Whole electrons as constraints: cyanogen iodide (ICN) as the C–N bond stretches, (8e, 8o)

The model geometry is linear, with these bond lengths in Å: C–I 2.00; C–N 1.16. From there C–N is set to r = 1.16, 2.3, 2.9 and 3.7 Å, the pieces moving rigidly. At each point H is the Coulomb Hamiltonian of 8 electrons in the 8 active orbitals of a ¹A₁ CASSCF/def2-SVP (core potential on I) solution, with 15 inner orbitals (8 a₁, 1 a₂, 3 b₁, 3 b₂) kept full. This finite model is defined by its integrals in double precision, and its lower bounds say nothing about the continuum.

The active orbitals are rotated to diagonalize their Löwdin population on one side of the bond, A (I and C), assigned to A if that exceeds ½, and made natural within each side. At 3.7 Å, A has orbitals 1, 2, 3, 4 and 5 of these (C2v labels):
1 (a₁): σ(C–I); I 5p 44%, C 2s 43%
2 (a₁): σ on C; C 2p 47%, C 2s 43%
3 (b₁): C 2pπ
4 (b₂): C 2pπ
5 (a₁): σ*(C–I); I 5p 44%, C 2p 37%
6 (b₁): N 2pπ
7 (b₂): N 2pπ
8 (a₁): N 2pσ

E(r) is H's lowest singlet eigenvalue, in millihartree (mEh) from −389.004 hartree, and the stretching energy is E(3.7 Å) − E(1.16 Å). Do the density-matrix lower bounds share out fractions of an electron, and what does it buy to forbid that?

Energy bounds are rounded outwards (lower ones down, upper ones up). The gaps and percentages that follow come from the printed numbers.

⟨H⟩ is linear in the one- and two-electron density matrices (the moments), so its minimum under conditions that every state obeys is a lower bound, here certified in interval arithmetic. The minimizing moments are called the optimum. With annihilators a, occupations n = a†a and their total N, ⟨B†B⟩ ≥ 0 for any linear combination B of monomials aa (D), a†a† (Q) or a†a (G). For aaa (T1) or a†aa (T2), the three-electron terms cancel in ⟨B†B + BB†⟩ ≥ 0. The moments are spin-invariant, and obey the sum rules ⟨X(N − 8)⟩ = ⟨XS_z⟩ = 0 for X = 1 or a†a.

A count K, meaning a sum of occupations with integer coefficients, has integer eigenvalues, so ⟨(K − j)(K − j − 1)⟩ ≥ 0 for every whole j. This cut is linear in the moments. It says that if ⟨K⟩ has the fractional part f, then K's variance is at least f(1 − f), where G only asks for 0.

Full CI gives a numerically exact trial state Ψ, and a stretching energy of 341.053 mEh. Each lower bound below is followed by its gap to the trial energy, as a share of that. N_A counts the active electrons on A, and is listed by its mean and variance (rounded and uncertified).
r | E ≤ | N_A in Ψ | E ≥ by DQG | its N_A | E ≥ by DQG+T1+T2 | its N_A
1.16 Å | −0.380 | 4.710, 0.820 | −15.37 (4.4%) | 4.707, 0.780 | −1.378 (0.29%) | 4.711, 0.813
2.3 Å | 322.86 | 5.009, 0.124 | 294.6 (8.3%) | 4.995, 0.127 | 319.82 (0.89%) | 5.002, 0.126
2.9 Å | 338.668 | 5.006, 0.018 | 325.91 (3.7%) | 5.006, 0.026 | 338.180 (0.14%) | 5.006, 0.018
3.7 Å | 340.673 | 5.001, 0.001 | 332.75 (2.3%) | 5.000, 0.003 | 340.480 (0.057%) | 5.001, 0.001
At 3.7 Å neither optimum clearly breaks the cut for N_A, but other counts can still be too sharp.

At 3.7 Å, Ψ has the leading weights |21110111⟩ 0.978, |01112111⟩ 0.0092, |11111111⟩ 0.0087, |10112111⟩ 0.0018 (digits are occupations), and the mean occupations 1.97, 1.00, 1.00, 1.00, 0.03, 1.00, 1.00, 1.00. The DQG optimum has 1.95, 1.03, 0.99, 0.99, 0.05, 1.00, 1.00, 1.00. A search over coefficients 0 and ±1 now adds, at first one at a time, cuts that are violated by over 0.001 (n with no arrow counts both spins). Each line describes the optimum under the cuts above it, only the first few are shown, and a sum marked ≈ was taken before rounding. From DQG, each line's cut is the best of up to six tried.

From DQG, where E ≥ 332.75:
K = n₁↑ + n₂↓ + n₃↓ + n₄↓ + n₅↑ + n₆↓ + n₇↓ + n₈↓ − n₁↓ − n₂↑ − n₃↑ − n₄↑ − n₅↓ − n₇↑ − n₈↑ has the mean 0.501 and the variance 0.222, below 0.501×0.499 = 0.250 (in Ψ, 0.500 and 0.335). Imposing ⟨K(K − 1)⟩ ≥ 0 gains next to nothing.
K = n₁↑ + n₂↓ + n₃↓ + n₄↓ + n₅↑ + n₆↓ + n₇↓ + n₈↓ − n₁↓ − n₂↑ − n₃↑ − n₄↑ − n₅↓ − n₆↑ − n₈↑ has the mean 0.501 and the variance 0.201, below 0.501×0.499 = 0.250 (in Ψ, 0.500 and 0.335). Imposing ⟨K(K − 1)⟩ ≥ 0 gives E ≥ 332.78, with 0.4% of the gap closed so far.
K = n₁↑ + n₅↑ + n₈↑ − n₁↓ − n₅↓ has the mean 0.499 and the variance 0.221, below 0.499×0.501 = 0.250 (in Ψ, 0.500 and 0.266). Imposing ⟨K(K − 1)⟩ ≥ 0 gives E ≥ 332.85, with 1.3% of the gap closed so far.
K = n₁↑ + n₅↑ − n₇↓ has the mean 0.4998 and the variance 0.2430, below 0.4998×0.5002 = 0.2500 (in Ψ, 0.5002 and 0.2522). Imposing ⟨K(K − 1)⟩ ≥ 0 gives E ≥ 332.94, with 2.4% of the gap closed so far.
K = n₁↑ + n₅↑ − n₆↓ has the mean 0.4996 and the variance 0.2406, below 0.4996×0.5004 = 0.2500 (in Ψ, 0.5002 and 0.2522). Imposing ⟨K(K − 1)⟩ ≥ 0 gives E ≥ 333.12, with 4.7% of the gap closed so far.

At 2.3 Å, the orbitals are 1 [σ(C–I), a₁], 2 [σ on C, a₁], 3 [C 2pπ, b₁], 4 [C 2pπ, b₂], 5 [σ*(C–I), a₁], 6 [N 2pπ, b₁], 7 [N 2pπ, b₂] and 8 [N 2pσ, a₁], with the first 5 on A. Ψ has the leading weights |21110111⟩ 0.832, |22110110⟩ 0.057, |20110112⟩ 0.034, |22010210⟩ 0.011, and the mean occupations 1.97, 1.05, 0.98, 0.98, 0.03, 1.02, 1.02, 0.96. The DQG optimum has 1.94, 1.14, 0.93, 0.93, 0.06, 1.05, 1.05, 0.90.

From DQG, where E ≥ 294.6:
K = n₃ + n₄ + n₆ + n₇ − n₂ − n₅↓ − n₈ has the mean 1.900 and the variance 0.043, below 0.900×0.100 = 0.090 (in Ψ, 1.980 and 0.045). Imposing ⟨(K − 1)(K − 2)⟩ ≥ 0 gives E ≥ 294.7, with 0.4% of the gap closed.
K = n₁↓ + n₂ + n₅ + n₈ has the mean 3.063 and the variance 0.037, below 0.063×0.937 = 0.059 (in Ψ, 3.018 and 0.023). Imposing ⟨(K − 3)(K − 4)⟩ ≥ 0 gives E ≥ 294.8, with 0.7% of the gap closed so far.

The lower bounds after up to 62 such cuts each (at most 12 a round), with the share of each gap that the cut for N_A alone closes, and that all of them close (– if the search found none violated by over 0.001 at the start, or there was no gap):
r | DQG and cuts | N_A alone | all cuts | DQG+T1+T2 and cuts | N_A alone | all cuts
1.16 Å | −15.36 (4.4%) | – | 0.1% | −1.378 (0.29%) | – | –
2.3 Å | 294.9 (8.2%) | – | 1.1% | 319.82 (0.89%) | – | –
2.9 Å | 326.58 (3.5%) | – | 5.3% | 338.180 (0.14%) | – | –
3.7 Å | 333.46 (2.1%) | – | 9.0% | 340.480 (0.057%) | – | –

At 3.7 Å, DQG with cuts (8.2 s, the whole search included) is still looser than DQG+T1+T2 without (2.5 s). In this orbital space the stretching energy is at least 332.75 − (−0.380) = 333.13 mEh by DQG, and at least 340.480 − (−0.380) = 340.86 by DQG+T1+T2.